Local energies of the spin-½ Heisenberg sawtooth chain

Each cell n ∈ ℤ has spins aₙ and bₙ of length ½ (ħ = 1), and

H = Σₙ [aₙ·bₙ + bₙ·aₙ₊₁ + 2 aₙ·aₙ₊₁].

Bound the ground-state energy per cell, e, by Barta's inequality with Jastrow functions.

Bounds are rounded outwards (lower ones down, upper ones up), but a fraction's decimal after ≈ is rounded to the nearest. Gaps come from the printed bounds.

No pattern of turns by π about z, repeating every one or two cells, makes all off-diagonal elements negative. So replace each by minus its size, which gives an energy e′ ≤ e. The gaps below include e − e′. The ground state is then nonnegative, so for any ψ > 0, e′ is an average of the local energy Hψ/ψ per cell over configurations, and at least its minimum. A pattern lists the sites in the order a₁, b₁, a₂, … and repeats.

For ψ = 1 the local energy is 1 on ↑↑, −1 on ↑↓, 0 on ↑↑↑↓, −2 on ↑↑↓↑ and −5/3 on ↑↑↓↑↑↓, and a search of all patterns finds nothing lower than −2.

For ψ = Πₙ u^(2 (aᶻₙbᶻₙ + bᶻₙaᶻₙ₊₁)) v^(2 aᶻₙaᶻₙ₊₁), lowering aᶻₙ and raising bᶻₙ multiplies ψ by u^(−2bᶻₙ₋₁ + 2aᶻₙ₊₁) v^(−2aᶻₙ₋₁ − 2aᶻₙ₊₁); lowering bᶻₙ and raising aᶻₙ₊₁, by u^(−2aᶻₙ + 2bᶻₙ₊₁) v^(2aᶻₙ + 2aᶻₙ₊₂); lowering aᶻₙ and raising aᶻₙ₊₁, by u^(−2bᶻₙ₋₁ + 2bᶻₙ₊₁) v^(−2aᶻₙ₋₁ + 2aᶻₙ₊₂) (with the values before the move).

pattern | local energy | at u = 9/11, v = 3/4
↑↑ | 1 | 1.0000
↑↓ | −u²v⁻² | −1.1901
↑↑↑↓ | 0.5 − 0.5v⁻² | −0.3889
↑↑↓↑ | −0.5 − 1.5v² | −1.3438
↑↑↓↓ | −0.5 − 0.5u⁻²v² − v² | −1.4826
↑↑↓↑↓↑ | −4/3 − (1/3)u² | −1.5565
↑↑↑↓↓↑↓↓ | −0.25 − 0.25u⁻² − 0.5v⁻² | −1.5123
↑↑↓↑↓↑↑↓ | −0.75 − 0.5u²v⁻² − 0.25u² | −1.5124

Each piece of the local energy depends on at most seven consecutive spins, so a configuration is a path through overlapping words, and the lowest is a cycle. The table shows a few, including the lowest from a search of them all, the pattern ↑↑↓↑↓↑, so e ≥ −565/363 ≈ −1.5565.

A matrix-product state of bond dimension 32 gives e ≤ −0.983. Each row below optimizes one factor for every product of z components of its type and of even degree. Distances count places in the order above. The factors printed above were simplified, so a row of the same type can do better. A gap is the distance to −0.983 as a fraction of |e| ≈ 0.983.

products | factors | e ≥ | gap | some lowest patterns | time
pairs, distance ≤ 1 | 2 | −2 | 103% | ↑↓↓↓ | 0.01 s
pairs, distance ≤ 2 | 4 | −1.526 | 55% | ↑↑↓↓, ↑↓↓↑, ↑↑↓↑↓↑ | 0.02 s
pairs, distance ≤ 3 | 6 | −1.521 | 55% | ↑↑↓↓, ↑↓↓↑, ↑↑↓↑↓↑ | 0.03 s
pairs, distance ≤ 4 | 8 | −1.467 | 49% | ↑↑↓↓, ↑↓↓↑, ↑↑↑↑↓↓↓↓ | 0.08 s
pairs, distance ≤ 5 | 10 | −1.465 | 49% | ↑↑↓↓, ↑↓↓↑, ↑↑↑↑↓↓↓↓ | 0.3 s
pairs, distance ≤ 6 | 12 | −1.433 | 46% | ↑↑↓↑↑↓↓↑↓↓, ↑↑↑↓↓↑↓↑↓↑↓↓, ↑↑↓↓↓↑↑↓↑↓↑↓ | 2 s
degree ≤ 4, distance ≤ 3 | 8 | −1.521 | 55% | ↑↑↓↓, ↑↓↓↑, ↑↑↓↑↓↑ | 0.05 s
degree ≤ 4, distance ≤ 4 | 16 | −1.459 | 48% | ↑↑↓↓, ↑↓↓↑, ↑↑↑↑↓↓↓↓ | 0.3 s

So local energies and that state give −1.433 ≤ e ≤ −0.983. The lower bound comes from the optimized factors of the row “pairs, distance ≤ 6”, by a separate certificate that is not printed. For comparison, locally translation-invariant density matrices on ten spins give e ≥ −1.022 (0.5 s), a gap of 0.039, which is 12 times narrower than the 0.450 of local energies. Altogether, with those density matrices, −1.022 ≤ e ≤ −0.983.